# A lower bound on the energy of every unrestricted Hartree–Fock determinant with a given spin projection: 5 electrons in 4 orbitals of the radical N=C1[CH]C1

The radical C₃H₄N (SMILES N=C1[CH]C1, with its heavy atoms numbered from the left). Bond lengths in Å: C3–H6 1.06. We keep 5 electrons in 4 localized ROHF/cc-pVDZ orbitals of the doublet, and freeze the other 24. Filled in the mean field: 1 = σ(C3–H6), 2 = sp(N). Half filled: 3 = p(C3). Empty: 4 = σ*(C3–H6).

H = Σ h_pq E_pq + ½ Σ (pq|rs) (E_pq E_rs − δ_qr E_ps), where E_pq = a†_p↑ a_q↑ + a†_p↓ a_q↓. It is defined by these rounded integrals, in millihartree, with h_pq = h_qp and (pq|rs) = (qp|rs) = (rs|pq). Any others are zero.
h11 = −2199, h22 = −1835, h33 = −1660, h44 = −1238, h12 = 4, h13 = −7, h14 = −135, h23 = 13, h24 = 4, h34 = −1
(11|11) = 704, (11|22) = 171, (11|33) = 431, (11|44) = 651, (22|22) = 733, (22|33) = 237, (22|44) = 169, (33|33) = 464, (33|44) = 420, (44|44) = 659
(13|13) = 38, (14|14) = 151, (23|23) = 9, (24|24) = 1, (34|34) = 23
(11|12) = 2, (11|13) = −1, (11|14) = 20, (11|23) = −12, (11|24) = −9, (11|34) = 11, (22|12) = −1, (22|13) = −4, (22|14) = 17, (22|23) = 22, (22|24) = 12, (22|34) = −6, (33|12) = −2, (33|13) = 16, (33|14) = 92, (33|23) = −12, (33|24) = −2, (33|34) = 2, (44|12) = 3, (44|13) = −2, (44|14) = −4, (44|23) = −12, (44|24) = −9, (44|34) = 9
(12|13) = −2, (12|14) = −3, (12|34) = −1, (13|14) = 8, (13|23) = −2, (13|24) = −1, (13|34) = 23, (14|23) = −4, (14|24) = 2, (14|34) = −6, (23|34) = −1, (24|34) = −1

Proved bounds are rounded outwards, and the gaps between them come from the printed numbers. Means, estimates and other approximate numbers below are rounded one at a time, so a list of them can miss its exact total in the last digit, and one that shows as zero may just be small.

Let E be the lowest energy of any single determinant with three up and two down electrons, whose orbitals are real combinations of these and may differ between the spins. A self-consistent field calculation finds only a stationary point. The aim is to prove how far below it the global minimum can be.

## The energy as a quadratic polynomial

A determinant is described by a density matrix γ for each spin, which is symmetric, has γ² = γ, and has the number of electrons as its trace. The mean-field determinant |22↑0⟩ has the energy −6318. If δ↑ and δ↓ are the changes in γ from it, and δ is their sum, the energy changes by exactly
Σ_σ tr F_σ δ_σ + ½ Σ (pq|rs) δ_pq δ_rs − ½ Σ_σ Σ (pr|qs) δ_σpq δ_σrs.
Its Fock matrix F_σpq = h_pq + Σ (pq|rs)(γ↑ + γ↓)_rs − Σ (pr|qs) γ_σrs is
for spin up: F11 = −760, F22 = −532, F33 = −371, F44 = 647, F12 = 5, F13 = −16, F14 = −12, F23 = 13, F34 = 1
for spin down: F11 = −722, F22 = −523, F33 = 93, F44 = 670, F12 = 3, F14 = 11, F23 = 1, F24 = −1, F34 = 3
The exchange term makes this polynomial non-convex. But we may add Σ_σ tr Λ_σ (γ_σ² − γ_σ) for any symmetric matrices Λ, as that is zero for every determinant. It adds tr Λ δ² to the quadratic part. If that makes it positive definite, completing the square gives a lower bound. We settle for the first such bound that comes within 2 millihartree of our upper bound, if one does.

## The natural multipliers

To cancel the linear terms among the filled orbitals and among the empty ones, take Λ = γ (μ − F) γ + (1 − γ)(F − μ)(1 − γ), where μ is free because the trace of δ_σ is zero. That leaves only the elements of F between filled and empty orbitals, which vanish at a stationary point. Choose μ to make the quadratic part as positive as possible:
for spin up, μ = 321: Λ11 = 1081, Λ22 = 853, Λ33 = 692, Λ44 = 326, Λ12 = −5, Λ13 = 16, Λ23 = −13
for spin down, μ = −176: Λ11 = 546, Λ22 = 347, Λ33 = 269, Λ44 = 846, Λ12 = −3, Λ34 = 3

Two kinds of change are most likely to make the quadratic part negative, because they move the two spins oppositely and so cost no Coulomb energy. Let Δ = F_aa − F_ii, averaged over the spins that move. Rotating a filled orbital i towards an empty one a, with δ↑_ia = −δ↓_ia = x, gives 2x² (Δ − (ii|aa) − (ia|ia)). Moving occupation, with δ↑_aa = −δ↑_ii = −δ↓_aa = δ↓_ii = x, gives 2x² (Δ − ½ (ii|ii) − ½ (aa|aa) + (ia|ia)). When only one spin can move, either kind gives x² (Δ − (ii|aa) + (ia|ia)).

| i → a | Δ | bracket for rotating | bracket for moving occupation |
| --- | --- | --- | --- |
| 1 → 3, down only | 815 | 422 | 422 |
| 1 → 4 | 1399.5 | 597.5 | 869 |
| 2 → 3, down only | 616 | 388 | 388 |
| 2 → 4 | 1186 | 1016 | 491 |
| 3 → 4, up only | 1018 | 621 | 621 |

An exact Cholesky factorization shows that the quadratic part is positive definite on traceless δ↑ and δ↓. Its lowest eigenvalue, for tr δ↑² + tr δ↓² = 1, is about 101. Completing the square on the linear terms that remain puts the polynomial's minimum at most 0.5 below −6318, so E ≥ −6318.5.

Going downhill numerically from 40 random starts gets only about 0.45 below the mean field, so we keep the mean-field determinant.

## What correlation adds

Let E′ be the lowest energy of any state of 5 electrons.

H is small enough to diagonalize numerically, so we use the ground state and its energy to choose a short trial state, allowing up to six configurations and 20 determinants in all. For an upper bound, mix these configurations, where |22↑0⟩ means a†_1↑ a†_1↓ a†_2↑ a†_2↓ a†_3↑ acting on the vacuum, and so on:
φ1 = |22↑0⟩
φ2 = |02↑2⟩
The determinant |22↑0⟩ has the energy −2·2199 − 2·1835 − 1660 + 704 + 733 + 4·171 + 2·431 + 2·237 − 38 − 9 = −6318. By the Slater–Condon rules, the lower triangle of ⟨φi|H + 6318|φj⟩ is
φ1: 0
φ2: 151, 1860
Take ψ′ = 50 φ1 − 4 φ2. Then ⟨ψ′|H + 6318|ψ′⟩ = −30640 and ⟨ψ′|ψ′⟩ = 2516, so E′ ≤ −6318 − 30640/2516 ≤ −6330.1.

So no such determinant comes within 11.6 of the true energy.

## Result

So −6318.5 ≤ E ≤ −6318.0 is proved for this Hamiltonian. No such determinant is more than 0.5 below the mean-field one.

# The same method for one C–H σ bond and one unpaired electron of the chloromethyl radical with its C–H4 bond stretched to 2.20 Å

The chloromethyl radical (CH₂Cl, SMILES [CH2]Cl), with its C–H4 bond stretched from 1.07 to 2.20 Å. We keep 3 electrons in 3 localized ROHF/cc-pVDZ orbitals of the doublet, and freeze the other 22. Filled in the mean field: 1 = σ(C–H4). Half filled: 2 = p(C). Empty: 3 = σ*(C–H4).

H = Σ h_pq E_pq + ½ Σ (pq|rs) (E_pq E_rs − δ_qr E_ps), where E_pq = a†_p↑ a_q↑ + a†_p↓ a_q↓. It is defined by these rounded integrals, in units of 10 millihartree, with h_pq = h_qp and (pq|rs) = (qp|rs) = (rs|pq). Any others are zero.
h11 = −120, h22 = −108, h33 = −104, h13 = −13
(11|11) = 44, (11|22) = 35, (11|33) = 45, (22|22) = 54, (22|33) = 38, (33|33) = 48
(12|12) = 2, (13|13) = 17, (23|23) = 2
(11|13) = 1, (22|13) = 14
(12|23) = 2

Let E be the lowest energy of any single determinant with two up and one down electron, whose orbitals are real combinations of these and may differ between the spins.

## The energy as a quadratic polynomial

The mean-field determinant |2↑0⟩ has the energy −236.
Its Fock matrix F_σpq = h_pq + Σ (pq|rs)(γ↑ + γ↓)_rs − Σ (pr|qs) γ_σrs is
for spin up: F11 = −43, F22 = −40, F33 = 5
for spin down: F11 = −41, F22 = 14, F33 = 7, F13 = 2

## The natural multipliers

Choose μ to make the quadratic part as positive as possible:
for spin up, μ = −10: Λ11 = 33, Λ22 = 30, Λ33 = 15
for spin down, μ = −50: Λ11 = −9, Λ22 = 64, Λ33 = 57

| i → a | Δ | bracket for rotating | bracket for moving occupation |
| --- | --- | --- | --- |
| 1 → 2, down only | 55 | 22 | 22 |
| 1 → 3 | 48 | −14 | 19 |
| 2 → 3, up only | 45 | 9 | 9 |

Here the quadratic part isn't positive. Its lowest eigenvalue, for tr δ↑² + tr δ↓² = 1, is about −7.1. For example, with the nonzero elements
δ↑13 = −1, δ↓13 = 1
it is −28. Either there is a lower determinant, or these multipliers are too weak to show that there isn't.

## A lower determinant

Going downhill numerically from 40 random starts, and keeping the lowest result, leads to these orbitals, as unnormalized combinations of orbitals 1 to 3:
for spin up: (1, 0, 0.51) and (0, 1, 0)
for spin down: (1, 0, −0.55)
Its occupations are about (1.56, 1.00, 0.44), and its mean of S² is about 1.43. Evaluating its energy exactly gives E ≤ −240.45, which is about 4.45 below the mean field.

Its Fock matrix, which the working uses unrounded, has these elements, apart from any that round to zero:
for spin up: F11 = −37.8, F22 = −40.8, F33 = −0.1, F13 = −25.9
for spin down: F11 = −33.5, F22 = 16.5, F33 = 1.1, F13 = 27.4

Use the same rule for Λ, about this determinant. Choose μ to make the quadratic part as positive as possible, and round:
for spin up, μ = −16: Λ11 = 33.8, Λ22 = 24.8, Λ33 = 30.3, Λ13 = 2.4
for spin down, μ = −11: Λ11 = 35.2, Λ22 = 27.5, Λ33 = 29.6, Λ13 = −4.4

An exact Cholesky factorization shows that the quadratic part is positive definite on traceless δ↑ and δ↓. Its lowest eigenvalue, for tr δ↑² + tr δ↓² = 1, is about 0.42. Completing the square on the linear terms that remain puts the polynomial's minimum at most 0.01 below −240.45, so E ≥ −240.46.

## What correlation adds

Let E′ be the lowest energy of any state of 3 electrons.

H is small enough to diagonalize numerically, so we use the ground state and its energy to choose a short trial state, allowing up to six configurations and 20 determinants in all. For an upper bound, mix these configurations, where |2↑0⟩ means a†_1↑ a†_1↓ a†_2↑ acting on the vacuum, and so on:
φ1 = |2↑0⟩
φ2 = |0↑2⟩
φ3 = |↑↑↓⟩ − 2|↑↓↑⟩ + |↓↑↑⟩
The determinant |2↑0⟩ has the energy −2·120 − 108 + 44 + 2·35 − 2 = −236. By the Slater–Condon rules, the lower triangle of ⟨φi|H + 236|φj⟩ is
φ1: 0
φ2: 17, 42
φ3: −6, 6, 42
Take ψ′ = 20 φ1 − 7 φ2 + 2 φ3. Then ⟨ψ′|H + 236|ψ′⟩ = −3182 and ⟨ψ′|ψ′⟩ = 473, so E′ ≤ −236 − 3182/473 ≤ −242.72.

So no such determinant comes within 2.26 of the true energy.

## Result

So −240.46 ≤ E ≤ −240.45 is proved for this Hamiltonian. No such determinant is more than 0.01 below the one that was found.

# The same method for 7 electrons in 5 orbitals of CH₃O···H···SCH₃ with H1 1.19 Å from O and 1.56 Å from S

The reacting complex CH₃O···H···SCH₃, with H1 1.19 Å from O and 1.56 Å from S, in a straight line. Bond lengths in Å: S–C8 1.82. We keep 7 electrons in 5 delocalized ROHF/6-31G* orbitals of the doublet, named by their main parts, and freeze the other 36. Filled in the mean field: 1 = σ(S–C8) + sp(S) + σ(H1–S), 2 = σ(S–C8) − sp(S) − σ(H1–S), 3 = sp(S) − σ(H1–S). Half filled: 4 = p(S). Empty: 5 = σ*(S–C8).

H = Σ h_pq E_pq + ½ Σ (pq|rs) (E_pq E_rs − δ_qr E_ps), where E_pq = a†_p↑ a_q↑ + a†_p↓ a_q↓. It is defined by these rounded integrals, in units of 10 millihartree, with h_pq = h_qp and (pq|rs) = (qp|rs) = (rs|pq). Any others are zero.
h11 = −354, h22 = −302, h33 = −295, h44 = −289, h55 = −238, h12 = 2, h13 = 1, h15 = −28, h23 = −1, h25 = −21, h35 = 1
(11|11) = 51, (11|22) = 46, (11|33) = 46, (11|44) = 46, (11|55) = 44, (22|22) = 47, (22|33) = 40, (22|44) = 40, (22|55) = 44, (33|33) = 48, (33|44) = 42, (33|55) = 36, (44|44) = 47, (44|55) = 37, (55|55) = 50
(12|12) = 12, (13|13) = 9, (14|14) = 9, (15|15) = 6, (23|23) = 3, (24|24) = 3, (25|25) = 10, (34|34) = 3, (35|35) = 2, (45|45) = 2
(11|12) = 2, (11|13) = −1, (11|15) = 6, (11|25) = 3, (22|12) = 1, (22|13) = −1, (22|15) = 1, (33|12) = −3, (33|13) = 1, (33|15) = 5, (33|25) = 5, (44|12) = −3, (44|13) = 1, (44|15) = 6, (44|25) = 5, (55|12) = 8, (55|23) = −1, (55|25) = −6, (55|35) = 1
(12|15) = 1, (12|23) = −1, (12|25) = −7, (12|35) = 2, (13|23) = −3, (13|25) = 1, (13|35) = 2, (14|24) = −3, (14|34) = 1, (14|45) = 3, (15|23) = 1, (15|25) = 4, (25|35) = −1

Let E be the lowest energy of any single determinant with four up and three down electrons, whose orbitals are real combinations of these and may differ between the spins.

## The energy as a quadratic polynomial

The mean-field determinant |222↑0⟩ has the energy −1324.
Its Fock matrix F_σpq = h_pq + Σ (pq|rs)(γ↑ + γ↓)_rs − Σ (pr|qs) γ_σrs is
for spin up: F11 = −103, F22 = −61, F33 = −48, F44 = −48, F55 = 27, F12 = 2, F15 = −2, F23 = −1, F25 = −1, F35 = 1
for spin down: F11 = −94, F22 = −58, F33 = −45, F44 = −1, F55 = 29, F12 = −1, F13 = 1, F15 = 1, F23 = −1, F25 = −1, F35 = 1

## The natural multipliers

Choose μ to make the quadratic part as positive as possible:
for spin up, μ = 15: Λ11 = 118, Λ22 = 76, Λ33 = 63, Λ44 = 63, Λ55 = 12, Λ12 = −2, Λ23 = 1
for spin down, μ = −22: Λ11 = 72, Λ22 = 36, Λ33 = 23, Λ44 = 21, Λ55 = 51, Λ12 = 1, Λ13 = −1, Λ23 = 1

| i → a | Δ | bracket for rotating | bracket for moving occupation |
| --- | --- | --- | --- |
| 1 → 4, down only | 93 | 56 | 56 |
| 1 → 5 | 126.5 | 76.5 | 82 |
| 2 → 4, down only | 57 | 20 | 20 |
| 2 → 5 | 87.5 | 33.5 | 49 |
| 3 → 4, down only | 44 | 5 | 5 |
| 3 → 5 | 74.5 | 36.5 | 27.5 |
| 4 → 5, up only | 75 | 40 | 40 |

An exact Cholesky factorization shows that the quadratic part is positive definite on traceless δ↑ and δ↓. Its lowest eigenvalue, for tr δ↑² + tr δ↓² = 1, is about 2.1. Completing the square on the linear terms that remain puts the polynomial's minimum at most 0.16 below −1324, so E ≥ −1324.16.

## A lower determinant

Going downhill numerically from 40 random starts, and keeping the lowest result, leads to these orbitals, as unnormalized combinations of orbitals 1 to 5:
for spin up: (1, 0, 0, 0, 0.02), (0, 1, 0, 0, 0.02), (0, 0, 1, 0, −0.02) and (0, 0, 0, 1, 0)
for spin down: (1, 0, 0, 0, −0.02), (0, 1, 0, 0, 0.01) and (0, 0, 1, 0, −0.02)
Its occupations are about (2.00, 2.00, 2.00, 1.00, 0.00), and its mean of S² is about 0.75. Evaluating its energy exactly gives E ≤ −1324.13, which is about 0.13 below the mean field.

## What correlation adds

Let E′ be the lowest energy of any state of 7 electrons.

H is small enough to diagonalize numerically, so we use the ground state and its energy to choose a short trial state, allowing up to six configurations and 20 determinants in all. For an upper bound, mix these configurations, where |222↑0⟩ means a†_1↑ a†_1↓ a†_2↑ a†_2↓ a†_3↑ a†_3↓ a†_4↑ acting on the vacuum, and so on:
φ1 = |222↑0⟩
φ2 = |202↑2⟩
φ3 = |↑↓2↑2⟩ − |↓↑2↑2⟩
φ4 = |022↑2⟩
φ5 = |↑22↑↓⟩ − 2|↑22↓↑⟩ + |↓22↑↑⟩
The determinant |222↑0⟩ has the energy −2·354 − 2·302 − 2·295 − 289 + 51 + 47 + 48 + 4·46 + 4·46 + 2·46 + 4·40 + 2·40 + 2·42 − 2·12 − 2·9 − 9 − 2·3 − 3 − 3 = −1324. By the Slater–Condon rules, the lower triangle of ⟨φi|H + 1324|φj⟩ is
φ1: 0
φ2: 10, 116
φ3: −8, 23, 324
φ4: 6, 12, 21, 190
φ5: −9, 0, 0, 9, 561
Take ψ′ = 100 φ1 − 9 φ2 + 3 φ3 − 3 φ4 + 2 φ5. Then ⟨ψ′|H + 1324|ψ′⟩ = −14814 and ⟨ψ′|ψ′⟩ = 10132, so E′ ≤ −1324 − 14814/10132 ≤ −1325.46.

So no such determinant comes within 1.3 of the true energy.

## Result

So −1324.16 ≤ E ≤ −1324.13 is proved for this Hamiltonian. No such determinant is more than 0.03 below the one that was found.